A ground-state bootstrap for a spin-½ chain with XIZ, XX and XZ terms

Each site n ∈ ℤ has a spin ½, with Pauli matrices Xₙ, Yₙ, Zₙ, and

H = Σₙ [−XₙZₙ₊₂ + 0.5 XₙXₙ₊₁ + XₙZₙ₊₁].

Without a trial state, bound ⟨XₙXₙ₊₂⟩ and the energy per site, e, in every translation-invariant ground state.

Bounds are rounded outwards (lower ones down, upper ones up). Widths and percentages come from the printed bounds.

A ground state is stationary and no local operator A can lower its energy, so ⟨[H, A]⟩ = 0 and ⟨A†[H, A]⟩ ≥ 0. Here

[H, Xₙ] = 2i(Xₙ₋₁Yₙ − Xₙ₋₂Yₙ),
[H, Yₙ] = 2i(−Xₙ₋₁Xₙ + 0.5Xₙ₋₁Zₙ + 0.5ZₙXₙ₊₁ + ZₙZₙ₊₁ + Xₙ₋₂Xₙ − ZₙZₙ₊₂),
[H, Zₙ] = 2i(−0.5Xₙ₋₁Yₙ − 0.5YₙXₙ₊₁ − YₙZₙ₊₁ + YₙZₙ₊₂).

A semidefinite program over locally translation-invariant density matrices on four spins gives only ⟨XₙXₙ₊₂⟩ ≥ −1. Each line adds one equation, or the real part of one inequality, rescaled and with its strings translated to the origin. It was picked for its gain and brevity, from up to 12 violated ones tried at that step. Its value at the previous optimum and the program's new bound follow.
- A = 2Y₁ − iX₁X₂ − iZ₁Z₂: ⟨5X₁X₂ + 12X₁Z₂ − 4Y₁Y₂ − 2Z₁X₂ − 4Z₁Z₂ − 4X₁X₃ − 10X₁Z₃ + 4X₁X₄⟩ ≤ −4 (was 4.00), and now ⟨XₙXₙ₊₂⟩ ≥ −0.863.
- A = X₁ − 2Z₁ − iY₁Z₂: ⟨7X₁X₂ + 9X₁Z₂ + Z₁X₂ − 2Z₁Z₂ − 2X₁X₃ − 4X₁Z₃ − 2Z₁Z₃ − 2X₁Z₄⟩ ≤ −4 (was −1.85), and now ⟨XₙXₙ₊₂⟩ ≥ −0.754.
- A = Y₁: ⟨2X₁X₂ − X₁Z₂ − Z₁X₂ − 2Z₁Z₂ − 2X₁X₃ + 2Z₁Z₃⟩ = 0 (was 0.34), and now ⟨XₙXₙ₊₂⟩ ≥ −0.753.
- A = 2X₁Z₂ − 2Y₁Y₂ − Z₁X₂: ⟨5X₁X₂ + 16X₁Z₂ − 2Z₁Z₂ − 8X₁X₃ − 24X₁Z₃ − 4Z₁X₃ − 8Z₁Z₃ + 8X₁X₄ + 8Z₁Z₄⟩ ≤ 0 (was 1.85), and now ⟨XₙXₙ₊₂⟩ ≥ −0.722.

Starting afresh from ⟨XₙXₙ₊₂⟩ ≤ 1:
- A = Z₁ + iY₁Z₂ + iZ₁Y₂: ⟨8X₁X₂ + 5X₁Z₂ + Z₁X₂ − 2Z₁Z₂ + 6X₁X₃ − 8X₁Z₃ − 2Z₁Z₃ − 4X₁Z₄⟩ ≤ −4 (was 6.00), and now ⟨XₙXₙ₊₂⟩ ≤ 0.960.
- A = Y₁: ⟨2X₁X₂ − X₁Z₂ − Z₁X₂ − 2Z₁Z₂ − 2X₁X₃ + 2Z₁Z₃⟩ = 0 (was −3.11), and now ⟨XₙXₙ₊₂⟩ ≤ 0.773.
- A = Y₁ − iZ₁X₂ − iZ₁Z₂: ⟨8X₁X₂ + 5X₁Z₂ − Z₁X₂ − 6Z₁Z₂ + 4X₁X₃ − 10X₁Z₃ + 2Z₁Z₃⟩ ≤ −6 (was −3.38), and now ⟨XₙXₙ₊₂⟩ ≤ 0.655.
- A = X₁X₂ − Y₁Y₂ + Z₁Z₂: ⟨X₁X₂ + X₁Z₂ − Z₁X₂ + X₁X₃ − 2X₁Z₃ − 2X₁Z₄⟩ ≤ 0 (was 0.33), and now ⟨XₙXₙ₊₂⟩ ≤ 0.642.

Starting afresh from e ≤ 1.089:
- A = X₂ − 2iX₁Y₂: ⟨13X₁Z₂ − 13X₁Z₃⟩ ≤ −4 (was 15.57), and now e ≤ 0.039.
- A = 2Z₁ + iY₁X₂ + iY₁Z₂: ⟨14X₁X₂ + 9X₁Z₂ − Z₁X₂ − 10Z₁Z₂ + 6X₁X₃ − 16X₁Z₃ + 2Z₁Z₃⟩ ≤ −12 (was 9.16), and now e ≤ −0.219.
- A = 2X₂ − Z₂ − iX₁Y₂: ⟨9X₁Z₂ + Z₁X₂ + 2Z₁Z₂ − X₁X₃ − 6X₁Z₃ − 2Z₁Z₃ − 2X₁Z₄⟩ ≤ −5 (was −1.12), and now e ≤ −0.633.

The state may be averaged over complex conjugation and over the Pauli strings that commute with H, which settles many equations. With the remaining ones that fit the window (for single strings A within it), and the inequalities of all A on k adjacent spins, the bounds are as follows. Widths are those of e, relative to the estimate |e| ≈ 1.31879 from the trial state below.

spins | k | equations | ⟨XₙXₙ₊₂⟩ | e | width / |e| | time
3 | 1 | 1 | −0.848 to 0.710 | −1.428 to 0.001 | 108% | 0.05 s
4 | 2 | 2 | −0.622 to 0.622 | −1.428 to −0.703 | 55% | 0.08 s
5 | 3 | 16 | −0.376 to 0.574 | −1.327 to −1.087 | 18% | 0.6 s
6 | 3 | 57 | −0.313 to 0.568 | −1.32137 to −1.112 | 16% | 6 s

A matrix-product state of bond dimension 32 has ⟨XₙXₙ₊₂⟩ = 0.5574 and proves e ≤ −1.31879. On six spins:

conditions | ⟨XₙXₙ₊₂⟩
equations only | −0.561 to 1
equations, k = 1 | −0.553 to 0.680
equations, k = 2 | −0.513 to 0.586
equations, k = 3 | −0.313 to 0.568
e ≤ −1.31879 only | 0.290 to 0.597
equations, k = 3, e ≤ −1.31879 | 0.365 to 0.563

The interval from commutators, of width 0.881, is 2.9 times wider than the one from the trial energy, of width 0.307. On six spins positivity alone gives e ≥ −1.32258, and commutators raise that to −1.32137, closing about 32% of its gap to −1.31879. Without a trial state, the best bounds are −0.313 ≤ ⟨XₙXₙ₊₂⟩ ≤ 0.568 and −1.32137 ≤ e ≤ −1.112. They come from the first table's row for six spins. The programs' certificates are not printed.